13 repelling beads joined by 18 springs

Classical beads a to m move in three dimensions. Each of the springs ab, af, bc, bi, bm, cd, ck, de, dj, dl, ef, fg, gh, hi, hk, hl, ij, lm has the energy r²/2, and each of the 78 pairs of beads adds 1/r, r being their distance. Springs can cross. Enclose the lowest energy E₀.

Bounds are rounded outwards (lower ones down, upper ones up), the best c down, and energies in other dimensions up. Unless stated otherwise, gaps come from the printed bounds.

For any w > 0, 1/r ≥ m(w) − wr²/2 with m = (3/2)w^(1/3), and equality at w = 1/r³. Giving each pair a weight w leaves Σ m(w) plus a quadratic form in the positions, with the matrix Ω = L − L(w), where L is the springs' graph Laplacian and L(w) that of the weights. So Ω ⪰ 0 proves E₀ ≥ Σ m(w).

Equal weights. The degrees are 2, 4, 3, 4, 2, 3, 2, 4, 3, 2, 2, 3, 2, and det(λ − L) = λ(λ⁴ − 11λ³ + 40λ² − 58λ + 29)²(λ⁴ − 14λ³ + 67λ² − 124λ + 65). Its lowest nonzero root, 0.8482, must cover the eigenvalue 13w of L(w), so w = 0.06524 (rounded down) and E₀ ≥ 47.10.

Paths. There are 18, 36, 24 pairs at graph distances D = 1, 2, 3. Try w = c/D³. By Cauchy–Schwarz a pair's r² is at most D times the sum of r² along a shortest path, so it loads each spring there by c/D², shared equally among such paths. The loads, divided by c, are
ab de gh: 1 + 4/4 + 7/9 = 2.7778
bc bi cd dl hi hl: 1 + 5/4 + 3/9 = 2.5833
bm dj hk: 1 + 4/4 + 3/9 = 2.3333
af ck ef fg ij lm: 1 + 3/4 + 4/9 = 2.1944
Loads up to 1 keep Ω ⪰ 0, so c ≈ 0.3600. The unrounded c gives m ≈ 1.0671, 0.5335, 0.3557 and E₀ ≥ 46.95. Testing Ω directly allows c = 0.5036, for 52.50.

Free weights. E is convex in the Gram matrix of the beads, so its minimum in 12 dimensions is easy to find, and its unrounded distances give the best w, here rounded down.
pairs | D | r | w | m | r in 3D
ab de gh | 1 | 1.570 | 0.258 | 0.9549 | 1.60–1.64
af ef fg | 1 | 1.390 | 0.372 | 1.0788 | 1.33–1.48
bc bi cd dl hi hl | 1 | 1.475 | 0.311 | 1.0163 | 1.21–1.92
bm dj hk | 1 | 1.395 | 0.368 | 1.0749 | 1.27–1.51
ck ij lm | 1 | 1.336 | 0.419 | 1.1224 | 1.26–1.47
ac ai ce el gi gl | 2 | 2.511 | 0.0631 | 0.5972 | 2.11–2.91
ae ag eg | 2 | 2.194 | 0.0946 | 0.6835 | 1.80–2.33
am ej gk | 2 | 2.542 | 0.0608 | 0.5898 | 2.20–3.11
bd bh dh | 2 | 1.918 | 0.141 | 0.7807 | 1.35–2.14
bf df fh | 2 | 2.404 | 0.072 | 0.6240 | 2.34–2.63
bj bk dk dm hj hm | 2 | 2.293 | 0.0829 | 0.6540 | 2.34–2.57
bl ch di | 2 | 1.785 | 0.175 | 0.8390 | 1.19–2.13
ci cl il | 2 | 1.807 | 0.169 | 0.8293 | 1.60–1.68
cj cm ik im jl kl | 2 | 2.145 | 0.101 | 0.6986 | 1.65–2.78
ad ah be bg dg eh | 3 | 2.583 | 0.058 | 0.5806 | 2.23–2.89
aj ak ek em gj gm | 3 | 3.182 | 0.031 | 0.4712 | 3.08–3.70
al cg ei | 3 | 2.749 | 0.0481 | 0.5455 | 2.21–3.26
cf fi fl | 3 | 2.782 | 0.0464 | 0.5390 | 2.54–3.35
fj fk fm | 3 | 3.181 | 0.031 | 0.4712 | 3.10–3.81
jk jm km | 3 | 2.763 | 0.0473 | 0.5425 | 2.51–3.67
Ω has the diagonal 0.768, 1.941, 1.023, 1.941, 0.768, 1.436, 0.768, 1.941, 1.023, 0.597, 0.597, 1.023, 0.597, and exact elimination finds only the positive pivots 0.768, 1.22, 0.696, 1.40, 0.401, 0.189, 0.03, 0.121, 0.02, 0.003, 0.002, 0.007. So E₀ ≥ 56.13. Weights of 14 digits (0.02 s) give 56.16, and with the best of 150 descents in 3D,
56.16 ≤ E₀ ≤ 57.58.

Relative to the upper bound, the gap is 18% with equal weights, 18% with paths, 8.8% with the best c and 2.5% with free weights. The relaxed optimum spans 5 dimensions (numerically), with Σx² = 12.6, 6.54, 6.54, 3.16, 3.16 along its principal axes. The trial has Σx² = 15.7, 10.7, 7.19. Of the gap, from unrounded values, 5.6% is the quadratic form Ω, and the tangents lose 94.4%, led by the rows of bl (20.0%), bc (17.0%) and cj (14.1%). The best energies found in 1D (82.71) and in 2D (60.79) obey the same bound.